From density inequalities to an energy bound: Pa³⁺

The protactinium ion Pa³⁺ has 88 electrons and a fixed nucleus, with H = Σᵢ(−½∇ᵢ² − 91/rᵢ) + W (continuum, nonrelativistic, atomic units), where W sums 1/rᵢⱼ over 3828 pairs. A state with density ρ has kinetic energy T ≥ K∫ρ^(5/3) with K = 2.235 (Lieb–Thirring, with Frank, Hundertmark, Jex and Nam's constant), and ⟨W⟩ ≥ D(ρ) − C∫ρ^(4/3) with C = 1.68 (Lieb–Oxford), where D is the Hartree energy. Use them to bound Pa³⁺'s lowest energy E.

Bounds are rounded outwards (lower ones down, upper ones up). Gaps and percentages come from the printed numbers.

The Hartree–Fock determinant [Rn] 5f² ³H gives E ≤ −25005. It has T = 25006 against K∫ρ^(5/3) = 18606, and a repulsion 423 below its Hartree energy against the allowance C∫ρ^(4/3) = 927 (ρ spherically averaged). So Lieb–Thirring gives away 6400, or 26% of T, and Lieb–Oxford 504.

Without W, Lieb–Thirring gives E ≥ −1.471 × 91² × 88^(1/3) ≥ −54183, where the exact shells give −91²(2/2 + 8/8 + 18/18 + 32/32 + 28/50) ≥ −37762. To keep W, use D(ρ) ≥ ∫Vρ − D(σ), which drops D(ρ − σ) ≥ 0. Here σ is a sum of Gaussians of charges q and radii a, with the potential V = Σq erf(r/a)/r. Then E ≥ 88μ − D(σ) + ∫min[Kρ^(5/3) − Cρ^(4/3) − (91/r − V + μ)ρ], minimized over ρ at each point. With (q, a) = (2.4, 0.011), (12.8, 0.052), (33.8, 0.17), (37.5, 0.54) and μ = −2.8, E ≥ −38009. That is still 247 below the bare shells.

Instead, apply Lieb–Thirring only to a share ε of T, just to tame the concave term, and keep the rest exact. As f(ρ) = εKρ^(5/3) − Cρ^(4/3) ≥ −C²ρ/(4εK), that costs about εT + 88C²/(4εK) = 25006ε + 27.8/ε, which suggests ε ≈ 0.033. The full bound is best at ε = 0.032, which leaves 88 electrons in h = −0.484∇² − 91/r + V − C²/(0.128K), a shift of about 9.87. Then (q, a) = (1.3, 0.0095), (5.1, 0.038), (15.9, 0.1), (38.7, 0.3), (25.3, 0.98) gives D(σ) ≤ 9729.67 (the unrounded sum of self-energies near 71.0, 273, 1009, 1992, 261 and cross terms near 191, 232, 189, 37.9, 855, 736, 148, 2196, 461, 1078) and, per electron, the lower bounds 1s² −3704.68, 2s² −644.03, 2p⁶ −622.13, 3s² −168.26, 3p⁶ −157.71, 3d¹⁰ −137.91, 4s² −49.05, 4p⁶ −44.32, 4d¹⁰ −35.53, 4f¹⁴ −23.64, 5s² −19.02, 5p⁶ −17.24, 5d¹⁰ −14.16, 6s² −11.96, 6p⁶ −11.53, 6d² −10.95, so E ≥ −16540.44 − 9729.67 ≥ −26271.

A better line under f is a tangent to its convex envelope g, taken at the local value of σ: f(ρ) ≥ g(σ) + g′(σ)(ρ − σ). For ε = 0.049, g = f above ρ = (C/(2εK))³ = 451, where the determinant has about 23 electrons. Now h = −0.4755∇² − 91/r + V + g′(σ), with (q, a) = (0.15, 0.0048), (1.2, 0.011), (5.7, 0.039), (16.2, 0.11), (36.4, 0.29), (26.9, 0.96). The tables give its terms at a few radii (adding V's parts as rounded), and then its filled levels beside the unscreened ones.

r | σ | V | g′(σ)
0.01 | 92600 | 15 + 96 + 161 + 166 + 142 + 32 = 612 | 272
0.03 | 11900 | 5 + 40 + 137 + 162 + 141 + 32 = 517 | 44.0
0.1 | 1220 | 1 + 12 + 57 + 130 + 136 + 32 = 368 | −3.10
0.3 | 98.2 | 0.5 + 4.0 + 19.0 + 54.0 + 103.9 + 30.6 = 212.0 | −6.44
1 | 1.85 | 0.1 + 1.2 + 5.7 + 16.2 + 36.4 + 23.1 = 82.7 | −6.44
3 | under 0.001 | 0.05 + 0.40 + 1.90 + 5.40 + 12.13 + 8.97 = 28.85 | −6.44

subshell | electrons | −91²/(1.902n²) | determinant's orbital energy | level ≥
1s | 2 | −4354 | −3634 | −3556.30
2s | 2 | −1088 | −636 | −626.25
2p | 6 | −1088 | −614 | −607.00
3s | 2 | −484 | −163 | −162.48
3p | 6 | −484 | −152 | −153.07
3d | 10 | −484 | −133 | −135.64
4s | 2 | −272 | −42.8 | −45.60
4p | 6 | −272 | −37.9 | −41.17
4d | 10 | −272 | −28.8 | −32.85
4f | 14 | −272 | −16.2 | −20.99
5s | 2 | −174 | −10.4 | −15.63
5p | 6 | −174 | −8.47 | −13.91
5d | 10 | −174 | −4.99 | −10.86
6s | 2 | −121 | −2.40 | −8.44
6p | 6 | −121 | −1.76 | −8.02
5f | 2 | −174 | −1.39 | −7.47

With D(σ) ≤ 9779.52 (the unrounded sum of self-energies near 1.87, 52.2, 332, 952, 1823, 301 and cross terms near 16.9, 24.6, 24.9, 21.2, 4.74, 190, 198, 170, 37.9, 893, 800, 180, 2145, 509, 1102) and ∫[σg′(σ) − g(σ)] ≤ 366.33, E ≥ −15870.72 − 9779.52 − 366.33 ≥ −26017. Other shares, with σ refitted, give:

ε | constant shift: E ≥ | tangent: E ≥ | gain
0.01 | −27615 | −27610 | 5
0.02 | −26480 | −26422 | 58
0.1 | −27599 | −26238 | 1361
0.2 | −30875 | −26925 | 3950

Evaluating each step in the determinant splits the gap (uncertified):

step | constant, ε = 0.032 | tangent, ε = 0.049
Lieb–Oxford | 504 | 504
Lieb–Thirring on εT | 205 | 314
replacing f by a line | 537 | 179
D(ρ − σ) | 3 | 4
the rest (orbital relaxation, mesh and rounding) | 17 | 11

The pointwise, constant and tangent bounds miss the determinant by 52%, 5.1% and 4.0% of its energy. In the last, Lieb–Oxford causes 50% of the gap. The bound −26017 closes 92% of the bare shells' gap. Onsager's smearing, which needs no share of T, gives the best bound, E ≥ −25416. The pointwise, constant and tangent bounds took 0.6, 2 and 11 seconds, but the constant one started from the σ of Onsager's bound, which took 8.